Gap of an XYZ ferromagnet at its factorizing field on the centred square lattice

Spins ½ sit on the centred square lattice (each corner site has 4 axial bonds and 4 diagonal bonds; each centre site has 4 diagonal bonds). H sums a term h over the bonds: P + 2Q on axial bonds and P + Q on diagonal bonds, where P projects on 2|↑↑⟩ − 3|↓↓⟩ and Q on the singlet. Bound the least nonzero level Δ in the limit of large tori.

All bounds are rounded outwards (lower ones down, upper ones up). The percentage width comes from the printed bounds.

In Pauli matrices, h = 3/4 − (19/26)XX′ − (7/26)YY′ − (1/4)ZZ′ − (5/52)(Z + Z′) on axial bonds and h = 1/2 − (25/52)XX′ − (1/52)YY′ − (5/52)(Z + Z′) on diagonal bonds. The two uniform products of |↑⟩ ± (√6/3)|↓⟩ have zero energy, and overlap by 1/5 per site.

Upper bounds. Call one ground state's spin 0 and the orthogonal spin 1. Then h on axial bonds gives 01 the energy 19/13 and 11 the energy 1/13, with amplitude −7/13 for 01 ↔ 10 and −√6/13 for 01 ↔ 11; h on diagonal bonds gives 01 the energy 25/26 and 11 the energy 1/13, with amplitude −1/26 for 01 ↔ 10 and −√6/13 for 01 ↔ 11. Waves of a few flips become orthogonal to both ground states on large tori. One flip spread evenly over all sites costs 2 × 12/13 + 4 × 12/13 = 72/13. The normalized uniform waves of one flip on corner sites, one flip on centre sites, two on axial bonds and two on diagonal bonds have the matrix [[98/13,−2/13,−4√3/13,−2√6/13], [−2/13,50/13,0,−2√6/13], [−4√3/13,0,215/13,−√2/13], [−2√6/13,−2√6/13,−√2/13,138/13]], whose lowest level gives Δ ≤ 3.8170. The best one-flip Bloch wave found gives Δ ≤ 3.840. Bloch waves of all configurations within 1, 2 moves of one flip (8, 50 per cell, 0.05 s) give 3.8170, 3.8164, and 99.6% of the best one's weight is on single flips. Allowing up to 4 moves gains nothing in the first 5 digits.

Lower bounds come from H² ≥ γH. In H², products of disjoint bonds are ≥ 0, and adjacent ones obey {h,h′} ≥ −c(h + h′), with c set by the worse parity sector of three spins:
axial then axial, on ↓↑↑, ↑↓↑, ↑↑↓, ↓↓↓: h + h′ = [[17,−13,0,−6], [−13,26,−13,0], [0,−13,17,−6], [−6,0,−6,18]]/13, {h,h′} = [[104,−221,205,−132], [−221,338,−221,156], [205,−221,104,−132], [−132,156,−132,162]]/169, c = 101/221
axial then diagonal, on ↓↑↑, ↑↓↑, ↑↑↓, ↓↓↓: h + h′ = [[34,−26,0,−12], [−26,39,−13,0], [0,−13,21,−12], [−12,0,−12,36]]/26, {h,h′} = [[208,−273,241,−264], [−273,338,−221,234], [241,−221,104,−186], [−264,234,−186,324]]/338, c = 0.2695 ≤ 0.27
diagonal then diagonal, on ↑↑↑, ↓↓↑, ↓↑↓, ↑↓↓: h + h′ = [[16,−12,0,−12], [−12,31,−13,0], [0,−13,26,−13], [−12,0,−13,31]]/26, {h,h′} = [[128,−252,312,−252], [−252,468,−403,313], [312,−403,338,−403], [−252,313,−403,468]]/676, c = 5/26
Also h ≤ h² ≤ 2h on axial bonds and h² = h on diagonal bonds. So the weakest bonds, the axial ones, are left with γ = 1 − 6 × 101/221 − 8 × 0.27 ≈ −3.9, which proves nothing.

Knabe's argument squares the star of bonds at each site, which counts each adjacent pair once and each h² twice. The star of 8 at corner sites has gap ≥ 0.955 and the star of 4 at centre sites has gap ≥ 0.917 (a root of 676x³ − 3796x² + 6321x − 3126). Then the weakest bonds, the axial ones, are left with γ = 0.955 + 0.955 − 2 ≈ −0.090, which proves nothing.
The triangles of bonds have gap 21/13. Square each instead, correct the count of h², and pay c for the adjacent pairs left over. Then the weakest bonds, the axial ones, are left with γ = 2 × 21/13 − 2 − 6 × 101/221 − 4 × 0.27 ≈ −2.6, which proves nothing.

A semidefinite program instead splits H² − γH, sharing out its nearby products and each P and Q among clusters so that every cluster's operator is ≥ 0:
clusters added | shapes so far | unknown weights | Δ ≥ | seconds
three connected sites | 7 | 18 | 0.717 | 0.06
a site with its neighbours and all their mutual bonds | 9 | 54 | 3.806 | 5
loops of 3 and 4 sites | 10 | 58 | 3.806 | 6
all connected sets of 4 | 31 | 245 | 3.806 | 7
all connected sets of 5 | 123 | 1630 | 3.8139 | 15
two loops with a common bond, up to 7 sites | 124 | 1644 | 3.8139 | 16
Without the products of disjoint bonds, the last row would give 2.67.

So 3.8139 ≤ Δ ≤ 3.8164, a width of 0.066% of the upper bound.